Band minimum with Rashba spin–orbit coupling, in a centred rectangular lattice with plane group cm

A spin-½ particle in the infinite plane has H = p² + p₁σy − p₂σx + V, where p₁ and p₂ are the components of −i∇ along ∇x and across it (on the side of ∇y), and

V = 0.4 C₁ + 0.3 C₂ + 0.2 C₃
C₁ = cos x cos y
C₂ = cos x sin y
C₃ = sin 2y

The coordinates are the phases bᵢ·r of the conventional cell's reciprocal basis, so ∇² = ∂x² + 0.75∂y², with energies in units of ħ²b₁²/2m. Reciprocal vectors G = (h, j) have integer entries with h + j even, and |G|² = h² + 0.75j². Bound its least energy E₁ over all Bloch vectors.

Bounds are rounded outwards (lower ones down, upper ones up), and squared distances are rounded up. Percentages come from the printed numbers.

Term by term V ≥ −(0.4×1 + 0.3×1 + 0.2×1) = −0.9, and subdividing the cell proves V ≥ v = −0.411. First bound E₀, the least energy of p² + V, whose eigenfunction is positive and so fully symmetric.

function | t = p² | mean square
f₁ = 1 | 0 | 1
f₂ = cos x cos y | 1.75 | 1/4
f₃ = cos x sin y | 1.75 | 1/4
f₄ = cos 2y | 3 | 1/2
f₅ = sin 2y | 3 | 1/2
f₆ = cos 2x | 4 | 1/2
f₇ = cos 2x cos 2y | 7 | 1/4
f₈ = cos 2x sin 2y | 7 | 1/4
f₉ = cos x sin 3y | 7.75 | 1/4

C₁f₁ = f₂
C₂f₁ = f₃
C₃f₁ = f₅
Vf₁ = 0.4 f₂ + 0.3 f₃ + 0.2 f₅
C₁f₂ = (1/4) f₁ + (1/4) f₄ + (1/4) f₆ + (1/4) f₇
C₂f₂ = (1/4) f₅ + (1/4) f₈
C₃f₂ = (1/2) f₃ + (1/2) f₉
Vf₂ = 0.1 f₁ + 0.1 f₃ + 0.1 f₄ + 0.075 f₅ + 0.1 f₆ + 0.1 f₇ + 0.075 f₈ + 0.1 f₉

Orthogonal to f₁ and f₂, p² + V ≥ t + v ≥ 1.75 − 0.411 = 1.339. So E = −0.044 is a lower bound if the Schur complement of p² + V − E on f₁ and f₂ is nonnegative. Each other function lowers that by at most the product of its couplings over t + v − E, which leaves [[a, b], [b, c]], with
a = 0.044 − 0.0225/1.383 − 0.02/2.633 ≥ 0.0201
c = 0.4485 − 0.0025/1.383 − 0.0078125/2.633 − 0.005/3.633 − (1/256)/6.633 − 0.0025/7.383 ≥ 0.4414
|b| = |0.1 − 0.0075/1.383 − 0.0075/2.633| ≤ 0.0918
As a > 0 and ac ≥ b², E₀ ≥ −0.044. From above, f₁ + u f₂ has energy (0.2 u + 0.4375 u²)/(1 + 0.25 u²), and u = −0.23 gives E₀ ≤ −0.022. More functions give −0.0381 ≤ E₀ ≤ −0.0380.

Without V the least energy is min [p² − |p|] = −0.25, so E₁ ≥ −0.661. Multiplying the minimizing spinor plane wave by that eigenfunction gives E₁ ≤ E₀ − 0.25 ≤ −0.288. Completing squares, H = (p₁ + 0.5σy)² + (p₂ − 0.5σx)² − 0.5 + V. A gauge field, even a matrix one, can't bring the kinetic energy below that of the spinor's modulus, so this diamagnetic inequality gives E₁ ≥ E₀ − 0.5 ≥ −0.539. Or give a share s of p² to the spin terms and the rest to V, and add the two parts' least energies. These rows include the best of s = 0.1, 0.2, …, 0.9:

s | spin part ≥ | lattice part ≥ | E₁ ≥
0.6 | −0.417 | −0.081 | −0.498
0.8 | −0.313 | −0.128 | −0.441

V's symmetries, with the spin turned to match, and time reversal leave 1/4 of the zone, a quadrilateral with corners Γ = (0, 0), (0, 1), (7/8, 0) and (1/8, 1). Keep 82 spinor waves, and use H ≥ p² − |p| − 0.411 on the rest, with |p| ≥ |G| − max |k|, in a Schur complement at energy 0.8, to get a lower matrix. Cut the domain into cells, and let μ be the lower matrix's least eigenvalue at k, which is at most the lowest band there. For any point c, μ − |k − c|² is concave in k, so its least value at the corners bounds the whole cell. With rounded entries, eight triangles give E₁ ≥ −0.339:

corners | μ there | c | squared distance to c | least difference
Γ, (0, 1), (1/16, 1/2) | −0.072, −0.212, −0.301 | (0, 0.59) | 0.262, 0.127, 0.010 | −0.339
Γ, (7/16, 0), (1/2, 1/2) | −0.072, −0.303, −0.272 | (0.46, 0.21) | 0.245, 0.034, 0.065 | −0.337
Γ, (1/2, 1/2), (1/16, 1/2) | −0.072, −0.272, −0.301 | (0.25, 0.5) | 0.250, 0.063, 0.036 | −0.337
(1/16, 1/2), (0, 1), (1/8, 1) | −0.301, −0.212, −0.247 | (0.08, 0.68) | 0.025, 0.084, 0.079 | −0.326
(1/16, 1/2), (5/16, 3/4), (1/8, 1) | −0.301, −0.294, −0.247 | (0.14, 0.67) | 0.028, 0.035, 0.082 | −0.329
(1/16, 1/2), (1/2, 1/2), (5/16, 3/4) | −0.301, −0.272, −0.294 | (0.25, 0.53) | 0.036, 0.064, 0.041 | −0.337
(7/16, 0), (11/16, 1/4), (1/2, 1/2) | −0.303, −0.294, −0.272 | (0.48, 0.21) | 0.035, 0.045, 0.064 | −0.339
(7/16, 0), (7/8, 0), (11/16, 1/4) | −0.303, −0.247, −0.294 | (0.59, 0.06) | 0.026, 0.084, 0.037 | −0.331

Ritz's value at about (0.536, 0), found by the bisection below, gives E₁ ≤ −0.310693. The slack is the distance to the best upper bound, as a share of E₀ − E₁ ≈ 0.273. Now bisect the worst cell repeatedly, each half keeping its parent's bound if that is better. Here the corner values and distances aren't rounded.

method | E₁ ≥ | slack | time
diamagnetic | −0.539 | 84% | –
sharing, s = 0.8 | −0.441 | 48% | –
two triangles | −0.575 | 97% | 14 ms
eight triangles | −0.337 | 9.6% | 84 ms
30 triangles | −0.3130 | 0.85% | 0.3 s
120 triangles | −0.310694 | 0.00037% | 1.3 s

So −0.310694 ≤ E₁ ≤ −0.310693. At Γ the band is at least −0.072, so the minimum isn't there. The spin terms gain between 1.09 and 1.10 times what they do without V. At other couplings:

spin–orbit terms times | E₀ − E₁ | without V | a near-best k
0.5 | [0.065, 0.066] | 0.063 | (0.001, 0.29)
1 | [0.272, 0.273] | 0.250 | (0.54, 0)
1.5 | [0.651, 0.652] | 0.563 | (0.80, 0)